Exactly solvable pieces for the spin-1 Heisenberg model on a modulated simple cubic lattice, J = (1/3, 1, 1, 1/2)

Spins 1 sit on an infinite simple cubic lattice with a periodic pattern of couplings. Its 3D cell has two sites (A, B), and A(1,0,0) is A shifted by (1,0,0) cells. Each cell's six bonds form four symmetry classes:
class 1, J₁ = 1/3: A–A(1,0,0) (making chains)
class 2, J₂ = 1: A–B(0,1,0), A–B(0,0,1) (making chains)
class 3, J₃ = 1: B–B(1,0,0) (making chains)
class 4, J₄ = 1/2: A–B, A–B(0,1,1) (making chains)
H = Σ J Sᵢ·Sⱼ counts each bond once, with ħ = 1. Bound the ground-state energy per site, e.

Decimal bounds are rounded outwards (lower ones down, upper ones up). Gaps and percentages come from the printed numbers.

Let cₖ be the mean of ⟨S·S⟩ over class k. The classes have 1/2, 1, 1/2 and 1 bonds per site, so e = (1/6)c₁ + c₂ + (1/2)c₃ + (1/2)c₄. An operator inequality on a small piece, averaged over its symmetry copies, constrains c₁, c₂, c₃ and c₄ in any state. Minimizing e under such constraints gives a lower bound. A piece's sites are numbered as listed, and a sum of spins shares its letter with its quantum number.

Single bonds allow −2 ≤ c₁, c₂, c₃, c₄ ≤ 1, so e ≥ −13/3, with the optimum c = (−2, −2, −2, −2).

Stars.
(a) On the four-arm star {A, B, B(0,1,0), B(0,0,1), B(0,1,1)}, K = S₂+S₃+S₄+S₅ and T = S₁+K give S₁·K = (1/2)T(T+1) − (1/2)K(K+1) − 1, with minimum −5 at (K, T) = (4, 3) (next −4 at (3, 2), then −3 at (2, 1)). Its bonds 1–3, 1–4 (class 2) and 1–2, 1–5 (class 4) give 2c₂ + 2c₄ ≥ −5, which the last optimum's −8 violates.
(b) The four-arm star {B, A(0,−1,0), A(0,0,−1), B(1,0,0), B(−1,0,0)} has the levels of (a). Its bonds 1–2, 1–3 (class 2) and 1–4, 1–5 (class 3) give 2c₂ + 2c₃ ≥ −5, which the last optimum's −8 violates.
(c) On the six-arm star {A, B, A(1,0,0), A(−1,0,0), B(0,1,0), B(0,0,1), B(0,1,1)}, K = S₂+…+S₇ and T = S₁+K give S₁·K = (1/2)T(T+1) − (1/2)K(K+1) − 1, with minimum −7 at (K, T) = (6, 5) (next −6 at (5, 4), then −5 at (4, 3)). Its bonds 1–3, 1–4 (class 1), 1–5, 1–6 (class 2) and 1–2, 1–7 (class 4) give 2c₁ + 2c₂ + 2c₄ ≥ −7, which the last optimum's −12 violates.
By (a), (b) and (c), e = (1/6)(2c₂ + 2c₄) + (1/4)(2c₂ + 2c₃) + (1/12)(2c₁ + 2c₂ + 2c₄) ≥ −5/6 − 5/4 − 7/12 = −8/3, now at c = (−1, −3/2, −1, −1).

Complete multipartite pieces.
(d) On the square {A, A(0,1,0), B(0,1,0), B(0,1,1)} (opposite corners first), K = S₁+S₂, L = S₃+S₄ and T = K+L give K·L = (1/2)T(T+1) − (1/2)L(L+1) − (1/2)K(K+1), with minimum −6 at (K, L, T) = (2, 2, 0) (next −5 at (2, 2, 1)). Its bonds 1–3, 2–4 (class 2) and 1–4, 2–3 (class 4) give 2c₂ + 2c₄ ≥ −6, which the last optimum's −5 satisfies.
They gain nothing, as c = (−1, −3/2, −1, −1) still satisfies all 3 inequalities kept for these pieces. The others are c₁ + c₃ + 2c₄ ≥ −6, from equal weights on the square {A, B(1,0,0), B, A(1,0,0)} (opposite corners first); and c₁ + 2c₂ + c₃ ≥ −6, from equal weights on the square {A, B(1,1,0), A(1,0,0), B(0,1,0)} (opposite corners first).

Trial states give upper bounds.
Put B down and A up, reversing with each step along the first axis. Then 1 of 1, 2 of 2, 1 of 1 and 2 of 2 bonds are antiparallel, so c = (−1, −1, −1, −1) and e ≤ −13/6 < −2.1666.
On each antiparallel bond, with i up and j down, now apply exp(−2iθ SˣᵢSʸⱼ), and write s = sin θ, u = cos θ. These gates commute, and a partner of spin S shortens a site's mean spin by u^(2S). Summing 2S over a site's partners gives m = 12. With g = uᵐ⁻¹, a gated bond's ⟨S·S⟩ is multiplied by gᵢgⱼ + s(gᵢ + gⱼ):
  c₁ = −u²² − 2su¹¹
  c₂ = −u²² − 2su¹¹
  c₃ = −u²² − 2su¹¹
  c₄ = −u²² − 2su¹¹
At s = 0.09, c ≈ (−1.08655, −1.08655, −1.08655, −1.08655) and e ≤ −2.3541.

Each row keeps the pieces above it, except in the last column. Gaps run from the exact fractions above to the −2.3541 of the gated state, relative to its magnitude.
pieces added | inequalities kept for these pieces (the strongest for each left side) | e ≥ | gap | e ≥ from these and single bonds
single bonds | 8 | −4.3334 | 84% | −4.3334
stars | 27 | −2.6667 | 13% | −2.6667
complete multipartite pieces | 3 | −2.6667 | 13% | −3.5000
The last column also rests on:
  for complete multipartite pieces, e = (1/6)c₂ + (1/3)c₃ + (1/4)(2c₂ + 2c₄) + (1/6)(c₁ + 2c₂ + c₃) ≥ −1/3 − 2/3 − 3/2 − 1 = −7/2
Of the inequalities kept in all rows together, 24 aren't printed above, as no bound in the table needs them.

So −2.6667 ≤ e ≤ −2.3541. The gated state leaves slack 0.6538 in (a), 0.6538 in (b) and 0.4807 in (c). Multiplied by 1/6, 1/4 and 1/12, that is 35%, 52% and 13% of the gap of 0.3126. With e ≤ −2.3541, single bonds and the lettered inequalities force −1.938 ≤ c₁ ≤ 0.876; c₂ ≤ −0.124; c₃ ≤ 0.126; c₄ ≤ 0.438.

Varying J₁ alone also uses:
  2c₁ + 2c₂ ≥ −5, from equal weights on the four-arm star {A, A(1,0,0), A(−1,0,0), B(0,1,0), B(0,0,1)}
  2c₃ + 2c₄ ≥ −5, from equal weights on the four-arm star {B, A, B(1,0,0), B(−1,0,0), A(0,−1,−1)}
The bound is then a broken line:
J₁ | optimal c | e ≥
0 to 1 | (−1, −3/2, −1, −1) | −5/2 − (1/2)J₁
1 to 2 | (−3/2, −1, −3/2, −1) | −9/4 − (3/4)J₁